A particle in an octomino with one partition

A B · ·
C D E F
G H · ·

A to H are unit squares. A wall of zero thickness stands between C and D. Bound the lowest eigenvalue λ of the continuum −∇² in the lettered region, with ψ = 0 on its walls. How is the kinetic energy shared between the directions?

Bounds, including the ranges in percent, are rounded outwards (lower ones down, upper ones up). Gaps and those ranges come from the printed bounds.

Enlarging the region lowers λ, so the enclosing 4×3 box gives λ ≥ π²(1/16 + 1/9) ≥ 1.713. Rounding it into a disc of the same area 8 also lowers it (Faber–Krahn), so λ ≥ 2.4048²π/8 ≥ 2.271. Along a wall-to-wall chord of length ℓ, the kinetic energy is at least π²/ℓ² per unit probability. Summed over the axis-parallel chords through a point, 1/ℓ² is 1/9 + 1/9 = 2/9 in D; 1/9 + 1/4 = 13/36 in A, B, G and H; 1/9 + 1 = 10/9 in C, E and F. So λ ≥ 2π²/9 ≥ 2.193.

The inscribed 1×3 rectangle ACG gives λ ≤ 10π²/9 ≤ 10.97. A better trial state mixes the normalized ground states of four rectangles, each extended by zero: u₁ on BDH (1×3, level 10.97), u₂ on DEF (3×1, level 10.97), u₃ on AB (2×1, level 12.34) and u₄ on GH (2×1, level 12.34). Where they overlap, (∫uᵢuⱼ, ∫∇uᵢ·∇uⱼ) is (0.256, 0.563) for u₁u₂; (0.214, 0.767) for u₁u₃ and u₁u₄. These are rounded to the safe side, and ψ = 10u₁ + 8u₂ + 3u₃ + 3u₄ has ∫ψ² ≥ 248.64 and ∫|∇ψ|² ≤ 2203.32, so λ ≤ 8.862.

Hersch's method gives each shared edge its own number p, and adds p∫ψ² over that edge to the energy on one side and −p∫ψ² on the other, which changes nothing in total. Each square then separates into intervals with these Robin coefficients at their ends (∞ at walls), and λ is at least the lowest square's level. The table gives each interval's two coefficients and its ground state, with rounded constants and coordinates measured within the square, and adds up the exact levels, each rounded down.

square | x ends: ground state | y ends: ground state | level ≥
A | (∞, −0.7): sin(0.921x) | (1.6, ∞): sin(2.20(1−y)) | 0.84 + 4.83 = 5.67
B | (0.7, ∞): sin(1.92(1−x)) | (−0.2, ∞): sin(1.43(1−y)) | 3.68 + 2.05 = 5.73
C | (∞, ∞): sin(πx) | (−1.6, −1.6): cosh(2.06y − 1.0) | 9.86 − 4.27 = 5.59
D | (∞, 2): sin(2.29x) | (0.2, 0.2): cos(0.622y − 0.31) | 5.23 + 0.38 = 5.61
E | (−2, 2.1): sinh(2.00(1−x) + 1.8) | (∞, ∞): sin(πy) | −4.00 + 9.86 = 5.86
F | (−2.1, ∞): sinh(2.03(1−x)) | (∞, ∞): sin(πy) | −4.12 + 9.86 = 5.74
G | (∞, −0.7): sin(0.921x) | (∞, 1.6): sin(2.20y) | 0.84 + 4.83 = 5.67
H | (0.7, ∞): sin(1.92(1−x)) | (∞, −0.2): sin(1.43y) | 3.68 + 2.05 = 5.73

Hence λ ≥ 5.59, set by C. Subdividing tightens this. Each row below uses the optimal p on its grid for the lower bound, and Rayleigh–Ritz with piecewise biquadratic functions for the upper one. Graded parts grow as 1:3:5:… from both ends.

parts per side | numbers p | functions | lower | upper | gap/upper | time
1 | 8 | 16 | 5.69 | 7.49 | 24% | 5 ms
2 equal | 48 | 96 | 6.16 | 7.29 | 16% | 9 ms
4 equal | 224 | 448 | 6.58 | 7.17 | 8.2% | 20 ms
8 equal | 960 | 1920 | 6.82 | 7.12 | 4.2% | 70 ms
8 graded | 960 | 1920 | 6.94 | 7.08 | 2.0% | 70 ms
16 graded | 3968 | 7936 | 7.027 | 7.068 | 0.58% | 0.4 s

The certificate's 5.59 closes 69% of the gap between Faber–Krahn's 2.271 and the upper bound 7.068.

Let T be the ground state's kinetic energy along the x axis. Multiplying that term by t is the same as dividing lengths along the axis by √t, and the new level is at most 7.068 + (t − 1)T.

t | lower | upper | hence
0.25 | 3.040 | 3.062 | T ≤ 5.38
0.64 | 5.340 | 5.389 | T ≤ 4.80
0.81 | 6.170 | 6.228 | T ≤ 4.73
1.21 | 7.829 | 7.901 | T ≥ 3.62
1.44 | 8.631 | 8.706 | T ≥ 3.55
4 | 13.452 | 13.488 | T ≥ 2.12

With 7.027 ≤ λ ≤ 7.068, T is 51% to 68% of λ along x (the best trial state has 59.3%).